Heat-bath dynamics of the paths of a 3-state Markov chain

A doubly infinite sequence of the letters a, b, c is a stationary Markov chain, whose transition matrix is [[2,3,1], [5,0,1], [1,4,1]]/6. At rate 1 each site is redrawn given all the others. Bound the generator's gap Δ in equilibrium.

All bounds are rounded outwards (lower ones down, upper ones up). The percentage width comes from the printed bounds, as does the percentage after “at least”, which is rounded down.

Minus the generator is H = Σhᵢ, with projectors hᵢ = 1 − (conditional average over site i). In each context, with a dot for that site, the odds of a:b:c are
4:15:1 in a·a
3:0:2 in a·b
2:3:1 in a·c
10:0:1 in b·a
15:0:4 in b·b
5:0:1 in b·c
2:20:1 in c·a
3:0:4 in c·b
1:4:1 in c·c
The moves connect all fillings of 2 or more sites, so only constants are invariant.

Path coupling gives Δ ≥ κ if a one-site difference between two copies always heals faster, by κ, than it spreads. The same update rule extends to forbidden configurations, so the copies may pass through those. The difference heals at rate 1, and spreads at the total variation by which it shifts a neighbour's law. When the site beyond is a, b, c, that is:
difference | left | right | worst total
a/b | 3/4, 25/209, 20/23 | 3/4, 18/95, 1/2 | 149/92
a/c | 1/4, 5/66, 14/69 | 11/92, 6/35, 1/6 | 59/140
b/c | 1/2, 5/114, 2/3 | 20/23, 48/133, 2/3 | 106/69
So κ = 1 − 149/92 = −57/92, which fails.

On 2 free sites (in parentheses) between fixed ones, the slowest blocks of H are
a(aa,ab,ac,ba,bc,ca,cb,cc)a: characteristic polynomial x(x − 1)²(x − 2)³(6325x² − 12650x + 2572), eigenvalues 0, 0.230, 1 (×2), 1.77, 2 (×3)
c(aa,ab,ac,ba,bc,ca,cb,cc)a: eigenvalues 0, 0.160, 1 (×2), 1.84, 2 (×3)
c(aa,ab,ac,ba,bc,ca,cb,cc)c: [[1526,−483,−161,−840,0,−42,0,0], [−322,1035,−161,0,0,0,−552,0], [−322,−483,1610,0,−644,0,0,−161], [−84,0,0,287,−161,−42,0,0], [0,0,−161,−805,1127,0,0,−161], [−84,0,0,−840,0,1729,−644,−161], [0,−414,0,0,0,−161,736,−161], [0,0,−161,0,−644,−161,−644,1610]]/966, characteristic polynomial x(x − 1)²(x − 2)³(966x² − 1932x + 461), eigenvalues 0, 0.277, 1 (×2), 1.72, 2 (×3)

A short certificate, checked exactly, is M = 0.25{h₁,h₂} + 0.51{h₂,h₃} + 0.24{h₃,h₄} + 0.5{h₁,h₃} + 0.5{h₂,h₄} + {h₁,h₄} + ΣᵢΣ_P aᵢ(P) Pᵢ ≥ 0, where h = ΣP, with one projector P for each context:
context | a₁, a₂, a₃, a₄ | 1 − Σa
a·a | 0.12, 0.4, 0.35, 0.09 | 0.04
a·b | 0.35, 0.58, 0.08, −0.05 | 0.04
a·c | 0.05, 0.4, 0.4, 0.11 | 0.04
b·a | −0.1, 0, 0.6, 0.46 | 0.04
b·b | 0.2, 0, 0.4, 0.36 | 0.04
b·c | 0, 0.2, 0.6, 0.16 | 0.04
c·a | 0.15, 0.3, 0.35, 0.16 | 0.04
c·b | 0.6, 0.6, −0.2, −0.04 | 0.04
c·c | 0.1, 0.35, 0.45, 0.06 | 0.04
The anticommutators have total weight 1 at each distance up to 3, as in H², and farther terms commute and have products ≥ 0. So the translates of M add up to at most H² − 0.04H, and Δ ≥ 0.04.

The transfer matrix on a, b, c is [[2,3,1], [5,0,1], [1,4,1]]/6. From (2x + 1)x(x − 1) = 0 its top eigenvalue is 1, with left vector (26, 19, 9) and right (1, 1, 1). So P(aa) = 13/81, P(ab) = 13/54, P(ac) = 13/162, P(ba) = 95/324, P(bc) = 19/324, P(ca) = 1/36, P(cb) = 1/9, P(cc) = 1/36.

Upper bounds. A test function Σₓe^(ikx)uₓ gives Δ ≤ f/S, its Dirichlet form over its variance, per site. Below, [w] is 1 where the string w occurs and 0 elsewhere. For u = [b] at k = π, f sums probability × rate × |change|² over one direction of each move that contributes: a(b→a)a 65/324 × 1/5 × 1; a(b→a)c 13/324 × 1/3 × 1; a(c→b)a 13/972 × 3/4 × 1; a(c→b)c 13/972 × 1/2 × 1; c(b→a)a 5/54 × 2/23 × 1; c(b→a)c 1/54 × 1/6 × 1; c(c→b)a 1/216 × 20/23 × 1; c(c→b)c 1/216 × 2/3 × 1. S is the Fourier sum of the covariances at all distances, and both come from unrounded values. The best few distinct bounds from each length of string, with k the best multiple of π/2 or π/3 for each u:
u | mean | covariance at distance 0, 1, … | k | S | f | Δ ≤
[a] | 13/27 | 182/729, −52/729, 26/729 | π | 130/243 | 0.161 | 0.301
[b] | 19/54 | 665/2916, −361/2916, 361/5832 | π | 703/972 | 293/3312 | 0.123
[a] − [b] | 7/54 | 2381/2916, −569/1458, 569/2916 | π | 2311/972 | 0.379 | 0.160
[b] − [c] | 5/27 | 353/729, −257/1458, 257/2916 | π | 289/243 | 0.256 | 0.216
[ab] | 13/54 | 533/2916, −169/2916, 247/5832 | π | 455/972 | 0.141 | 0.302
[ba] | 95/324 | 0.207, −0.0860, 475/13122 | π | 0.5240 | 0.1101 | 0.211
[aba] | 65/324 | 0.160, −0.0402, 0.0433 | π | 0.377 | 0.177 | 0.470
[bab] | 95/648 | 0.125, −0.0215, 0.0396 | π | 0.333 | 0.135 | 0.406
Optimizing u on 2, 3, 4, 5, 6 sites (5, 14, 38, 104, 284 parameters, 0.4 s) gives Δ ≤ 0.119, 0.0966, 0.0964, 0.0964, 0.0963 at k = π.

Lower bounds. Let εₘ be the least nonzero level of m consecutive terms with the worst fixed boundary. Terms more than 1 apart commute, so their products are ≥ 0, and ‖h‖ ≤ 1. Squaring the block and adding its translates, as Knabe did, then gives Δ ≥ (mεₘ − 1)/(m − 1), which no length below makes positive. More flexibly, a semidefinite program makes Σᵢⱼhᵢhⱼ/(m − |i − j|) − γΣhᵢ/m + Y⊗1 − 1⊗Y ≥ 0 on the block, where Y acts on the excited states of m − 1 terms, within each class of strings that they connect. Over all translates Y cancels and only distant products are missing, so H² ≥ γH and Δ ≥ γ.
m | largest matrix | εₘ ≥ | that boundary | unknowns in Y | γ | seconds
2 | 8 | 0.1596 | c…a | 17 | fails (≈ −0.50) | 0.04
3 | 22 | 0.1431 | c…a | 178 | 0.0208 | 0.1
4 | 60 | 0.1372 | c…a | 1470 | 0.0941 | 2
5 | 164 | 0.1258 | c…a | – | not run | 0.09

What mattered at m = 4. Each version of that inequality is limited by a worst block state (uncertified), whose products at distance 0, 1, … add up to about the best γ, in units of its energy. With Y = 0 it has 23, 36, 26, 15% of its energy on successive terms, whereas Y forces equal shares.
version | % of its energy in the leading contexts | products by distance | γ
Y = 0 | a·a: 42, c·a: 36, c·c: 11, a·c: 8, the rest: 3 | 1.000, −1.211, 0.101, 0.001 | none
no products beyond distance 1 | a·a: 55, c·a: 22, a·c: 14, c·c: 7, the rest: 2 | 1.000, −1.187 | none
full | a·a: 56, c·a: 21, a·c: 14, c·c: 7, the rest: 2 | 1.0000, −1.0421, 0.1352, 0.0010 | 0.0941

So 0.0941 ≤ Δ ≤ 0.0963, a width of 2.3% of the upper bound. The level ε₅ exceeds Δ by at least 30%.